Model of an ion on its first red and second blue sidebands with a Kerr term: which of two sectors lies lower

A doublet (σz = ±1, σ₊ = σ₋† = |↑⟩⟨↓|) couples to an untruncated oscillator a. In units of a's quantum,
H = a†a + 0.5σz + 0.02a†²a² + 0.6(aσ₊ + a†σ₋) + 0.6(a†²σ₊ + a²σ₋).
E₁ is the lowest energy among the states that H connects to |0,↓⟩ (no quanta), and E₂ the same for |0,↑⟩. Enclose E₂ − E₁.

Bounds, which may include a small safety margin, are rounded outwards (lower ones down, upper ones up), and pivots are rounded down. Gaps come from the printed numbers.

First sector. aσ₊ annihilates |0,↓⟩, and a†²σ₊ and a†σ₋ alternately generate |0,↓⟩, |2,↑⟩, |3,↓⟩, |5,↑⟩, |6,↓⟩, …. In this chain d(n) = ⟨n|H|n⟩ and β(n) = ⟨n−1|H|n⟩², counting sites from 0.
|3j,↓⟩: d(2j) = 3j − 0.5 + 0.02(3j)(3j−1) = 0.18j² + 2.94j − 0.5, β(2j) = 0.36(3j).
|3j+2,↑⟩: d(2j+1) = (3j+2) + 0.5 + 0.02(3j+2)(3j+1) = 0.18j² + 3.18j + 2.54, β(2j+1) = 0.36(3j+2)(3j+1).
Thus d = −0.5, 2.54, 2.62, 5.9, 6.1, 9.62, 9.94, 13.7, … and β = 0, 0.72, 1.08, 7.2, 2.16, 20.16, 3.24, 39.6, ….

Second sector. a²σ₋ annihilates |0,↑⟩, and a†σ₋ and a†²σ₊ alternately generate |0,↑⟩, |1,↓⟩, |3,↑⟩, |4,↓⟩, |6,↑⟩, ….
|3j,↑⟩: d(2j) = 3j + 0.5 + 0.02(3j)(3j−1) = 0.18j² + 2.94j + 0.5, β(2j) = 0.36(3j)(3j−1).
|3j+1,↓⟩: d(2j+1) = (3j+1) − 0.5 + 0.02(3j+1)(3j) = 0.18j² + 3.06j + 0.5, β(2j+1) = 0.36(3j+1).
Thus d = 0.5, 0.5, 3.62, 3.74, 7.1, 7.34, 10.94, 11.3, … and β = 0, 0.36, 2.16, 1.44, 10.8, 2.52, 25.92, 3.6, ….

In the first sector, ψ = (20, −6, 3, −1) has Σψ² = 446 and Σdψ² = −200 + 91.44 + 23.58 + 5.9 = −79.08, and the links subtract 2(120√0.72 + 18√1.08 + 3√7.2) ≥ 257.15, so ⟨H⟩ ≤ (−79.08 − 257.15)/446 ≤ −0.753. For any weight q > 0, a link can lower the energy by at most qψ(n)² + (β/q)ψ(n−1)², by a completed square. So H ≥ diag R, with R(n) = d(n) − q(n) − β(n+1)/q(n+1) and q(0) = 0. In the second sector, q(2j) = 3j and q(2j+1) = 0.64(3j+1) give
R(2j) = 0.18j² + 2.94j + 0.5 − 3j − 0.5625 = 0.18j² − 0.06j − 0.0625,
R(2j+1) = 0.18j² + 3.06j + 0.5 − 0.64(3j+1) − 0.36(3j+2) = 0.18j² + 0.06j − 0.86.
Beyond site 4, R(n) ≥ R(5) = −0.02 ≥ x = −0.477, so there the pivots of H − x, eliminated inwards by p(n) = d(n) − x − β(n+1)/p(n+1), are at least q(n). From q(5) = 4.48, rounding down:
p(4): 7.577 − 2.52/4.48 → 7.014
p(3): 4.217 − 10.8/7.014 → 2.677
p(2): 4.097 − 1.44/2.677 → 3.559
p(1): 0.977 − 2.16/3.559 → 0.37
p(0): 0.977 − 0.36/0.37 → 0.004
All are positive, so E₂ ≥ −0.477 > −0.753 ≥ E₁.

Conversely, for E₂, ψ = (31, −50, 21, −9, 4) has Σψ² = 3999 and Σdψ² = 480.5 + 1250 + 1596.42 + 302.94 + 113.6 = 3743.46, and the links subtract 2(1550√0.36 + 1050√2.16 + 189√1.44 + 36√10.8) ≥ 5636.5, so ⟨H⟩ ≤ (3743.46 − 5636.5)/3999 ≤ −0.473. For E₁, q(2j) = 0.75(3j) and q(2j+1) = 1.2(3j+2) give
R(2j) = 0.18j² + 2.94j − 0.5 − 0.75(3j) − 0.3(3j+1) = 0.18j² − 0.21j − 0.8,
R(2j+1) = 0.18j² + 3.18j + 2.54 − 1.2(3j+2) − 0.48 = 0.18j² − 0.42j − 0.34.
Beyond site 3, R(n) ≥ R(4) = −0.5 ≥ x = −0.758, and from q(4) = 4.5:
p(3): 6.658 − 2.16/4.5 → 6.178
p(2): 3.378 − 7.2/6.178 → 2.212
p(1): 3.298 − 1.08/2.212 → 2.809
p(0): 0.258 − 0.72/2.809 → 0.001
Hence 0.276 ≤ E₂ − E₁ ≤ −0.473 + 0.758 = 0.285.

With more digits, and the two gaps' sum relative to the splitting of about 0.281:
last site kept | E₁ | E₂ | both gaps/splitting | decided | time
1 | [−0.83, −0.72] | [−0.62, −0.09] | 2.3 | yes | 6 ms
2 | [−0.758, −0.743] | [−0.62, −0.42] | 0.77 | yes | 7 ms
4 | [−0.75634, −0.75587] | [−0.4760, −0.4736] | 0.010 | yes | 6 ms
5 | [−0.756313, −0.756284] | [−0.47573, −0.47489] | 0.0031 | yes | 8 ms
7 | [−0.75630857, −0.75630825] | [−0.475506, −0.475493] | 4.7e-5 | yes | 7 ms
So 0.280802 ≤ E₂ − E₁ ≤ 0.280816 from the last row, against 1 without the coupling. The last row's upper states have ⟨a†a⟩ ≈ 0.237 and ⟨σz⟩ ≈ −0.830, against ⟨a†a⟩ ≈ 1.07 and ⟨σz⟩ ≈ −0.301 (uncertified).

With the couplings scaled by λ:
λ | E₂ − E₁
0.25 | [0.842, 0.843]
0.5 | [0.670, 0.671]
0.75 | [0.482, 0.483]
1 | [0.280, 0.281]
1.25 | [0.0760, 0.0761]
1.5 | [−0.0418, −0.0417]
2 | [−0.000105, −0.000104]
Both levels are continuous in λ, so they cross between λ = 1.25 and 1.5.